The band edge of a layered potential

(a) A particle on the line has H = −d²/dx² + V (ħ²/2m = 1). V is periodic, and each period has layers of widths w = (1/2, 1, 1/2, 1/2, 1/2) and heights h = (0, 16, 1, 2, 3). Enclose the bottom E₀ of the spectrum.
(b) As in (a), with h = (0, 16, 3, 2, 3).
(c) As in (a), with h = (0, 16, 8, 2, 3).

Bounds are rounded outwards (lower ones down, upper ones up), the free gap is rounded down, and the rank-one test's sum is rounded up. Percentages come from the rounded numbers as printed.

(a) The bottom belongs to a periodic function, and H ≥ V + W′ − W² for any W. The mean of V is μ = (16 + 1/2 + 1 + 3/2)/3 = 19/3, an upper bound. With W′ = μ − V, W passes the interfaces at 0, 19/6, −13/2, −23/6, −5/3, 0 plus a constant, so centring it gives E₀ ≥ 19/3 − (29/6)² = −613/36 > −17.028, no better than min V.

On one period −d²/dx² ≥ Δ(1 − |1⟩⟨1|), with Δ ≤ 4π²/(Σw)², the free gap, and |1⟩ the normalized constant. By Cauchy–Schwarz, H ≥ E if E < Δ and Σw/(h + Δ − E) ≤ Σw/Δ. Here 4π²/9 > 13/3 = Δ, and E = 9/4 passes the rank-one test: 6/25 + 12/217 + 6/37 + 6/49 + 6/61 ≤ 0.679 ≤ 9/13. So E₀ ≥ 9/4 = 2.25.

For an upper bound let g be periodic with mean zero and g″ = V − μ, so that ∫Vg = −∫g′². At depth t in each layer, the first-order correction is
  g = 71/72 − 7t/4 − 19t²/6: ∫g′² = 5161/864, ∫g² = 5461/34560
  g = −49/72 − 59t/12 + 29t²/6: ∫g′² = 3367/432, ∫g² = 21293/8640
  g = −55/72 + 19t/4 − 8t²/3: ∫g′² = 5299/864, ∫g² = 2473/17280
  g = 17/18 + 25t/12 − 13t²/6: ∫g′² = 601/864, ∫g² = 28909/34560
  g = 13/9 − t/12 − 5t²/3: ∫g′² = 463/864, ∫g² = 721/864
In all ∫g′² = 3043/144, ∫g² = 9583/2160 and ∫(V − μ)g² = 405719/25920. So 1 + (2/5)g gives E₀ ≤ 19/3 + (−3043/225 + 405719/162000)/(3 + 9583/13500) < 3.363.

So 2.250 ≤ E₀ ≤ 3.363, a gap of 37% of the depth below V's mean (3.00). Numerically (uncertified) E₀ ≈ 3.3354. On the same scale the lower bounds −17.028 and 2.250 miss it by 679% and 36%, and the upper bounds 6.334 and 3.363 by 100% and 0.92%.

(b) The mean of V is μ = (16 + 3/2 + 1 + 3/2)/3 = 20/3, an upper bound. With W′ = μ − V, W passes the interfaces at 0, 10/3, −6, −25/6, −11/6, 0 plus a constant, so centring it gives E₀ ≥ 20/3 − (14/3)² = −136/9 > −15.12, no better than min V.

Here 4π²/9 > 13/3 = Δ, and E = 5/2 passes the rank-one test: 3/11 + 6/107 + 3/29 + 3/23 + 3/29 ≤ 0.667 ≤ 9/13. So E₀ ≥ 5/2 = 2.5.

At depth t in each layer, the first-order correction is
  g = 79/72 − 5t/3 − 10t²/3: ∫g′² = 325/54, ∫g² = 229/1152
  g = −41/72 − 5t + 14t²/3: ∫g′² = 199/27, ∫g² = 20927/8640
  g = −65/72 + 13t/3 − 11t²/6: ∫g′² = 1291/216, ∫g² = 353/2880
  g = 29/36 + 5t/2 − 7t²/3: ∫g′² = 241/216, ∫g² = 6769/8640
  g = 53/36 + t/6 − 11t²/6: ∫g′² = 91/216, ∫g² = 8059/8640
In all ∫g′² = 1505/72, ∫g² = 77063/17280 and ∫(V − μ)g² = 178271/12960. So 1 + (2/5)g gives E₀ ≤ 20/3 + (−602/45 + 178271/81000)/(3 + 77063/108000) < 3.66.

So 2.50 ≤ E₀ ≤ 3.66, a gap of 38% of the depth below V's mean (3.07). Numerically (uncertified) E₀ ≈ 3.600. On the same scale the lower bounds −15.12 and 2.50 miss it by 610% and 36%, and the upper bounds 6.67 and 3.66 by 100% and 2.0%.

(c) The mean of V is μ = (16 + 4 + 1 + 3/2)/3 = 15/2, an upper bound. With W′ = μ − V, W passes the interfaces at 0, 15/4, −19/4, −5, −9/4, 0 plus a constant, so centring it gives E₀ ≥ 15/2 − (35/8)² = −745/64 > −11.65, no better than min V.

Here 4π²/9 > 13/3 = Δ, and E = 8/3 passes the rank-one test: 3/10 + 3/53 + 3/58 + 3/22 + 3/28 ≤ 0.652 ≤ 9/13. So E₀ ≥ 8/3 > 2.66.

At depth t in each layer, the first-order correction is
  g = 11/8 − 35t/24 − 15t²/4: ∫g′² = 7075/1152, ∫g² = 10001/27648
  g = −7/24 − 125t/24 + 17t²/4: ∫g′² = 3997/576, ∫g² = 1277/540
  g = −5/4 + 79t/24 + t²/4: ∫g′² = 6727/1152, ∫g² = 28219/138240
  g = 11/24 + 85t/24 − 11t²/4: ∫g′² = 3067/1152, ∫g² = 92809/138240
  g = 37/24 + 19t/24 − 9t²/4: ∫g′² = 307/1152, ∫g² = 166789/138240
In all ∫g′² = 4195/192, ∫g² = 110789/23040 and ∫(V − μ)g² = 16067/1920. So 1 + (1/2)g gives E₀ ≤ 15/2 + (−4195/256 + 16067/7680)/(3 + 110789/92160) < 4.10.

So 2.66 ≤ E₀ ≤ 4.10, a gap of 41% of the depth below V's mean (3.54). Numerically (uncertified) E₀ ≈ 3.960. On the same scale the lower bounds −11.65 and 2.66 miss it by 441% and 37%, and the upper bounds 7.50 and 4.10 by 100% and 4.0%.